Six bosons around a charge 10 in a plasma of screening length 5

In atomic units and in the continuum, six bosons around a fixed nucleus have H = Σ (pᵢ²/2 − 10y(rᵢ)) + Σ y(rᵢⱼ), with y = e^(−0.2r)/r and 15 pairs. Bound the lowest energy E.

Final and intermediate bounds are rounded outwards (lower ones down, upper ones up). Gaps come from the printed bounds.

1. Hulthén's potential. The s levels of Hulthén's −10δ/(e^(δr) − 1) are −(10/k − kδ/2)₊²/2, for k = 1, 2, …. The same formula with k > ℓ bounds the others, as lowering the centrifugal 1/r² to δ²/(4 sinh²(δr/2)) keeps it solvable. With δ = 0.2 that potential lies below −10y, so without repulsion E ≥ −6·9.9²/2 ≥ −294.1.
δ = 0.4 fits better: with x = 0.2r, y exceeds δ/(e^(δr) − 1) by 0.2e^(−x)(1/x − 1/sinh x) ≤ 0.2x·e^(−x)/6 < 0.2/16. That costs at most 0.13 a particle, and E ≥ −6·(9.8²/2 + 0.13) = −288.9.

2. Bazley's projection. That potential's ground state is (e^(−9.8r) − e^(−10.2r))/r, at −48.02, and everything else lies at least 37.44 higher. In it
⟨e^(0.2r)⟩ = (1/19.4 − 2/19.8 + 1/20.2)/(1/19.6 − 2/20 + 1/20.4) ≤ 1.031,
⟨r·e^(0.2r)⟩ = (1/19.4² − 2/19.8² + 1/20.2²)/(1/19.6 − 2/20 + 1/20.4) ≤ 0.1562.
As 1/y(r₁₂) ≤ (r₁ + r₂)e^(0.2(r₁ + r₂)), Cauchy–Schwarz makes y(r₁₂) at least 1/(2·1.031·0.1562) ≥ 3.104 times the projector on two such orbitals. With n particles in the orbital, the extra energy is at least 15·3.104 (n = 6), 10·3.104 + 37.44 (n = 5), 6·3.104 + 2·37.44 (n = 4), 3·3.104 + 3·37.44 (n = 3), 3.104 + 4·37.44 (n = 2), 5·37.44 (n = 1) or 6·37.44 (n = 0). So E ≥ −288.9 + 15·3.104 ≥ −242.4.

3. Trial states. In e^(−10r), ⟨y(r)⟩ = 4·10³/20.2² ≥ 9.80296. The distance u = r₁₂ has the density (500u² + 10000u³ + 200000u⁴/3)e^(−20u), so ⟨y(r₁₂)⟩ = 10³/(2·20.2²) + 2·10⁴/20.2³ + 4·10⁵/20.2⁴ ≤ 6.0543. Hence E ≤ 6·(10²/2 − 10·9.80296) + 15·6.0543 ≤ −197.3.
In e^(−8.4r), ⟨y(r)⟩ = 4·8.4³/17² ≥ 8.20351 and ⟨y(r₁₂)⟩ = 8.4³/(2·17²) + 2·8.4⁴/17³ + 4·8.4⁵/17⁴ ≤ 5.0551. Hence E ≤ 6·(8.4²/2 − 10·8.20351) + 15·5.0551 ≤ −204.7.

Result: −242.4 ≤ E ≤ −204.7. Relative to the trial state's total binding, 204.7, the gaps are 43.7% (δ = 0.2), 41.1% (δ = 0.4) and 18.4% (Bazley). With one particle fewer the energy is at least −5·(48.02 + 0.13) + 10·3.104 ≥ −209.8, which doesn't prove that the last one is bound.

Second case. Six bosons around a fixed nucleus have H = Σ (pᵢ²/2 − 10y(rᵢ)) + Σ y(rᵢⱼ), with y = e^(−0.5r)/r and 15 pairs.

1. Hulthén's potential. With δ = 0.5 that potential lies below −10y, so without repulsion E ≥ −6·9.75²/2 = −4563/16 ≥ −285.2.
δ = 1 fits better: with x = 0.5r, y exceeds δ/(e^(δr) − 1) by 0.5e^(−x)(1/x − 1/sinh x) ≤ 0.5x·e^(−x)/6 < 0.5/16. That costs at most 0.32 a particle, and E ≥ −6·(9.5²/2 + 0.32) ≥ −272.7.

2. Bazley's projection. That potential's ground state is (e^(−9.5r) − e^(−10.5r))/r, at −45.125, and everything else lies at least 37.125 higher. In it
⟨e^(0.5r)⟩ = (1/18.5 − 2/19.5 + 1/20.5)/(1/19 − 2/20 + 1/21) ≤ 1.080,
⟨r·e^(0.5r)⟩ = (1/18.5² − 2/19.5² + 1/20.5²)/(1/19 − 2/20 + 1/21) ≤ 0.1663.
As 1/y(r₁₂) ≤ (r₁ + r₂)e^(0.5(r₁ + r₂)), Cauchy–Schwarz makes y(r₁₂) at least 1/(2·1.080·0.1663) ≥ 2.783 times the projector on two such orbitals. With n particles in the orbital, the extra energy is at least 15·2.783 (n = 6), 10·2.783 + 37.125 (n = 5), 6·2.783 + 2·37.125 (n = 4), 3·2.783 + 3·37.125 (n = 3), 2.783 + 4·37.125 (n = 2), 5·37.125 (n = 1) or 6·37.125 (n = 0). So E ≥ −272.7 + 15·2.783 ≥ −231.0.

3. Trial states. In e^(−10r), ⟨y(r)⟩ = 4·10³/20.5² ≥ 9.51814. The distance u = r₁₂ has the density (500u² + 10000u³ + 200000u⁴/3)e^(−20u), so ⟨y(r₁₂)⟩ = 10³/(2·20.5²) + 2·10⁴/20.5³ + 4·10⁵/20.5⁴ ≤ 5.7762. Hence E ≤ 6·(10²/2 − 10·9.51814) + 15·5.7762 ≤ −184.4.
In e^(−8.4r), ⟨y(r)⟩ = 4·8.4³/17.3² ≥ 7.92146 and ⟨y(r₁₂)⟩ = 8.4³/(2·17.3²) + 2·8.4⁴/17.3³ + 4·8.4⁵/17.3⁴ ≤ 4.7809. Hence E ≤ 6·(8.4²/2 − 10·7.92146) + 15·4.7809 ≤ −191.8.

Result: −231.0 ≤ E ≤ −191.8. Relative to the trial state's total binding, 191.8, the gaps are 48.7% (δ = 0.5), 42.2% (δ = 1) and 20.4% (Bazley). With one particle fewer the energy is at least −5·(45.125 + 0.32) + 10·2.783 ≥ −199.4, which doesn't prove that the last one is bound.

Third case. Six bosons around a fixed nucleus have H = Σ (pᵢ²/2 − 10y(rᵢ)) + Σ y(rᵢⱼ), with y = e^(−r)/r and 15 pairs.

1. Hulthén's potential. With δ = 1 that potential lies below −10y, so without repulsion E ≥ −6·9.5²/2 = −1083/4 ≥ −270.8.
δ = 2 fits better: with x = r, y exceeds δ/(e^(δr) − 1) by e^(−x)(1/x − 1/sinh x) ≤ x·e^(−x)/6 < 1/16. That costs at most 0.63 a particle, and E ≥ −6·(9²/2 + 0.63) ≥ −246.8.

2. Bazley's projection. That potential's ground state is (e^(−9r) − e^(−11r))/r, at −40.5, and everything else lies at least 36 higher. In it
⟨e^(r)⟩ = (1/17 − 2/19 + 1/21)/(1/18 − 2/20 + 1/22) ≤ 1.168,
⟨r·e^(r)⟩ = (1/17² − 2/19² + 1/21²)/(1/18 − 2/20 + 1/22) ≤ 0.1858.
As 1/y(r₁₂) ≤ (r₁ + r₂)e^((r₁ + r₂)), Cauchy–Schwarz makes y(r₁₂) at least 1/(2·1.168·0.1858) ≥ 2.303 times the projector on two such orbitals. With n particles in the orbital, the extra energy is at least 15·2.303 (n = 6), 10·2.303 + 36 (n = 5), 6·2.303 + 2·36 (n = 4), 3·2.303 + 3·36 (n = 3), 2.303 + 4·36 (n = 2), 5·36 (n = 1) or 6·36 (n = 0). So E ≥ −246.8 + 15·2.303 ≥ −212.3.

3. Trial states. In e^(−10r), ⟨y(r)⟩ = 4·10³/21² ≥ 9.07029. The distance u = r₁₂ has the density (500u² + 10000u³ + 200000u⁴/3)e^(−20u), so ⟨y(r₁₂)⟩ = 10³/(2·21²) + 2·10⁴/21³ + 4·10⁵/21⁴ ≤ 5.3502. Hence E ≤ 6·(10²/2 − 10·9.07029) + 15·5.3502 ≤ −163.9.
In e^(−8.4r), ⟨y(r)⟩ = 4·8.4³/17.8² ≥ 7.48269 and ⟨y(r₁₂)⟩ = 8.4³/(2·17.8²) + 2·8.4⁴/17.8³ + 4·8.4⁵/17.8⁴ ≤ 4.3674. Hence E ≤ 6·(8.4²/2 − 10·7.48269) + 15·4.3674 ≤ −171.7.

Result: −212.3 ≤ E ≤ −171.7. Relative to the trial state's total binding, 171.7, the gaps are 57.7% (δ = 1), 43.7% (δ = 2) and 23.6% (Bazley). With one particle fewer the energy is at least −5·(40.5 + 0.63) + 10·2.303 ≥ −182.7, which doesn't prove that the last one is bound.